A stack of two layers of electrons

Fermions with the Coulomb interaction fill parallel planes, each with density 1/(πr_s²) and a neutralizing background in that plane, with no tunnelling. In Hartree units, we bound the ground-state energy per particle, ε, for d = 10, 20 and 40.

Layer | Height z | Charge | r_s | Flavours | Mass
1 | 0 | −1 | 20 | 2 | 1
2 | d | −1 | 15 | 4 | 0.5

Bounds on ε are rounded outwards (lower ones down, upper ones up). Gaps and the trial's gain come from the printed numbers.

A layer with ν flavours has kinetic energy at least t = 1/(ν m r_s²), and its Fermi sea has the exchange energy −8/(3π√ν r_s). From above, each layer is independently a sea, a polarized sea or a crystal (a polarized determinant of Gaussians on a triangular lattice). Let x be its share of the particles.

Layer | Share x | t | Exchange | Best state | Kinetic | Potential
1 | 9/25 | 0.00125 | −0.0300 | crystal | 0.00592 | −0.05065
2 | 16/25 | 0.00222 | −0.0283 | crystal | 0.01276 | −0.06289
So Σxt = 0.00187 and ε ≤ −0.0481.

From below (Onsager, Lieb–Narnhofer), smear each charge of layer i, and its background, over a ball of radius Rᵢ, and let zᵢⱼ be the layers' distances. By Newton's theorem that can only lower repulsion. The smeared energy is positive, once the self-energies 3x/(5R) are added. A sheet's potential is −2πn|z|, so unsmearing the backgrounds costs xᵢ⟨|zᵢⱼ + h − h′| − zᵢⱼ⟩/r_s,j² for each ordered pair of layers, h and h′ being heights in their balls. Within a layer that's 18xR/(35r_s²). For hollow shells 3/5 and 18/35 become 1/2 and 2/3.

d = 10 | 1 | 2
R | 15.1 | 14.1
R/r_s | 0.76 | 0.94
self-energy | 0.01430 | 0.02723
own background | 0.00699 | 0.02063
The overlap 1–2 (15.1 + 14.1 > 10) costs 0.00416. So ε ≥ 0.00187 − 0.04153 − 0.02762 − 0.00416, which certifies −0.0715.

d = 20 | 1 | 2
R | 18.9 | 15.5
R/r_s | 0.95 | 1.0
self-energy | 0.01143 | 0.02477
own background | 0.00875 | 0.02267
The overlap 1–2 (18.9 + 15.5 > 20) costs 0.00064. So ε ≥ 0.00187 − 0.03620 − 0.03142 − 0.00064, which certifies −0.0664.

d = 40 | 1 | 2
R | 21.6 | 16.2
R/r_s | 1.1 | 1.1
self-energy | 0.01000 | 0.02370
own background | 0.01000 | 0.02370
No two layers' balls overlap. So ε ≥ 0.00187 − 0.03370 − 0.03370, which certifies −0.0656.

ε ≥ | d = 10 | d = 20 | d = 40
equal shells | −0.0748 (R = 11.5) | −0.0694 (R = 13.3) | −0.0688 (R = 14.2)
unequal shells | −0.0748 | −0.0691 | −0.0682
unequal balls | −0.0715 | −0.0664 | −0.0656
best gap/0.0500, the trial's gain over Σxt | 47% | 37% | 35%